Bounds on ground-state correlations in the extended Hubbard model on the decorated honeycomb lattice at n = 4/5

Spin-½ electrons move on an infinite two-dimensional lattice with sites A, B, C, D and E in each cell. Each cell's bonds, with the far end's cell offset in brackets, are A–C, B–C, B–D, B–E, D–A(1,0), E–A(0,1). Coordination numbers are 3 for A and B, and 2 for C, D and E.

  H = Σ_bonds [−t T_ij + V n_i n_j] + Σ_sites U d_i,

with T_ij = Σ_σ (c†_iσ c_jσ + h.c.), n_i = n_i↑ + n_i↓ and d_i = n_i↑ n_i↓. Here t = 1, V = 3 and U = 6. There are n = 4/5 electrons per site, or 4 per cell, and e is the ground-state energy per site. What can be proved about ⟨d(C00)⟩ and ⟨n(A00) n(C00)⟩ and about other local means, in any ground state averaged over the translations and point symmetries of H? Sites are named by position, so B10 is site B of cell (1,0).

Bounds and proved ranges are rounded outwards (lower ends down, upper ends up), and a tiny safety margin can shift even round values. Percentages and ratios come from the printed numbers.

Averaging also over spin rotations changes none of the means bounded here. The state's expectation values (moments) have the given density, and obey four more kinds of constraint. Minimizing and maximizing a mean over all symmetric moments that do so is a semidefinite program, whose dual certifies the range.

Positivity: ⟨O†O⟩ ≥ 0 for every O on one bond, and for all linear combinations of the following. Operators are taken from windows: those of radius 0 to 3, counted in bonds, around the sites B00 C00 D00 hold 3, 6, 11 and 17 sites. The largest supplies c_i; b_i. That of radius 2 supplies S_i; {n_i, n_i²}; c_i c_i; c†_i c_j; c_i c_j; ñ_i c_j; S_i c_j; c†_i c_j c_j. Here a pair i, j is a bond; ñ_i = n_i − 1; b_iσ = (2n_i,−σ − 1)c_iσ; S is the spin. Adjoints and all spin components are included. These involve 781 moments and give e ≥ 0.687.

Energy: a ground state lies below every trial state. Uncorrelated sites, filled at random so as to minimize just the on-site terms, have energy 2.304. A Hartree–Fock state (local spins up to 0.35, a net spin of 0.20 per site) gives e ≤ 0.836. Separate strips holding 17/18 of the bonds, in matrix-product states of bond dimension 120, give e ≤ 0.832. So the moments' energy is held below 0.832.

Stationarity: ⟨[H, O]⟩ = 0 for every number-conserving O. A search among O of low degree gave ten independent equations with no new moments, raising the bound to 0.688. An example follows. We write X_ij = Σ_σ (c†_iσ c_jσ + h.c.) n_i,−σ.
O = Σ_σ c†_iσ c_jσ − h.c., with i = C10, j = A10, gives after merging equivalent terms
  −2⟨n(A10)⟩ + 2⟨n(C10)⟩ − ⟨T(A10,B10)⟩ − 3⟨X(A10,C10)⟩ + 3⟨X(C10,A10)⟩ + 2⟨T(D00,C10)⟩ + 3⟨n(A10) T(B10,C10)⟩ − 6⟨n(D00) T(A10,C10)⟩ = 0.
Without stationarity, the moments found at the lowest and highest ⟨d(C00)⟩ make it −1.54 and 1.15.

Stability: the state is a ground state of H − μN for some chemical potential μ, so ⟨O†[H − μN, O]⟩ ≥ 0. This is imposed for linear combinations of one-site operators from the window of radius 2. Since μ is unknown, they have to conserve N. For Hermitian O it is the sum rule ⟨[O, [H, O]]⟩ ≥ 0:
  O = d(C00) gives 2⟨X(C00,A00)⟩ ≥ 0;
  O = n(C00) gives 2⟨T(A00,C00)⟩ ≥ 0.

The table has the proved ranges as constraints are added, and then as some are weakened again.
constraints | ⟨d(C00)⟩ | ⟨n(A00) n(C00)⟩ | seconds
single bonds and energy | 0.000 to 0.465 | 0.000 to 0.565 | <0.1
positivity and energy | 0.085 to 0.323 | 0.051 to 0.403 | 5
+ stationarity | 0.122 to 0.302 | 0.105 to 0.347 | 5
+ stability | 0.122 to 0.302 | 0.105 to 0.347 | 4
no energy ceiling | 0.000 to 0.639 | 0.000 to 1.601 | 4
no energy ceiling and no stability | 0.000 to 0.639 | 0.000 to 1.601 | 4
For ⟨d(C00)⟩, stationarity narrows the range by 24%. With no ceiling it is 3.6 times as wide. For ⟨n(A00) n(C00)⟩, stationarity narrows the range by 31%. With no ceiling it is 6.6 times as wide.

With all constraints, and P_ij = c†_i↑ c†_i↓ c_j↓ c_j↑ + h.c., the proved ranges are these, beside uncertified values.
mean | bonds apart | proved range | best trial state | mean field
⟨n(A00)⟩ | 0 | 0.124 to 0.584 | 0.179 | 0.151
⟨n(C00)⟩ | 0 | 0.944 to 1.251 | 1.214 | 1.233
⟨d(C00)⟩ | 0 | 0.122 to 0.302 | 0.240 | 0.260
⟨d(A00)⟩ | 0 | 0.000 to 0.154 | 0.004 | 0.005
⟨T(A00,C00)⟩ | 1 | 0.452 to 0.854 | 0.542 | 0.541
⟨T(C00,D00)⟩ | 2 | −0.197 to 0.582 | 0.232 | 0.311
⟨T(A00,B00)⟩ | 2 | −0.190 to 0.345 | 0.130 | 0.136
⟨S(A00)·S(C00)⟩ | 1 | −0.157 to −0.002 | −0.045 | −0.034
⟨S(A00)·S(B00)⟩ | 2 | −0.149 to 0.149 | −0.003 | −0.001
⟨S(C00)·S(D00)⟩ | 2 | −0.261 to 0.250 | 0.098 | 0.116
⟨n(A00) n(C00)⟩ | 1 | 0.105 to 0.347 | 0.169 | 0.149
⟨n(C00) n(D00)⟩ | 2 | 1.040 to 1.712 | 1.448 | 1.490
⟨n(A00) n(B00)⟩ | 2 | 0.000 to 0.689 | 0.030 | 0.020
⟨P(A00,C00)⟩ | 1 | −0.054 to 0.141 | 0.029 | 0.036

The sign of the spin correlation is antiferromagnetic for ⟨S(A00)·S(C00)⟩, and left open for ⟨S(A00)·S(B00)⟩ and ⟨S(C00)·S(D00)⟩. The ranges prove, for instance, ⟨n(C00)⟩ > ⟨n(A00)⟩ and ⟨n(C00) n(D00)⟩ > ⟨n(A00) n(B00)⟩. They exclude none of the mean-field values. The energy itself is known to 9.8% of the 1.472 gained over the uncorrelated sites: 0.688 ≤ e ≤ 0.832.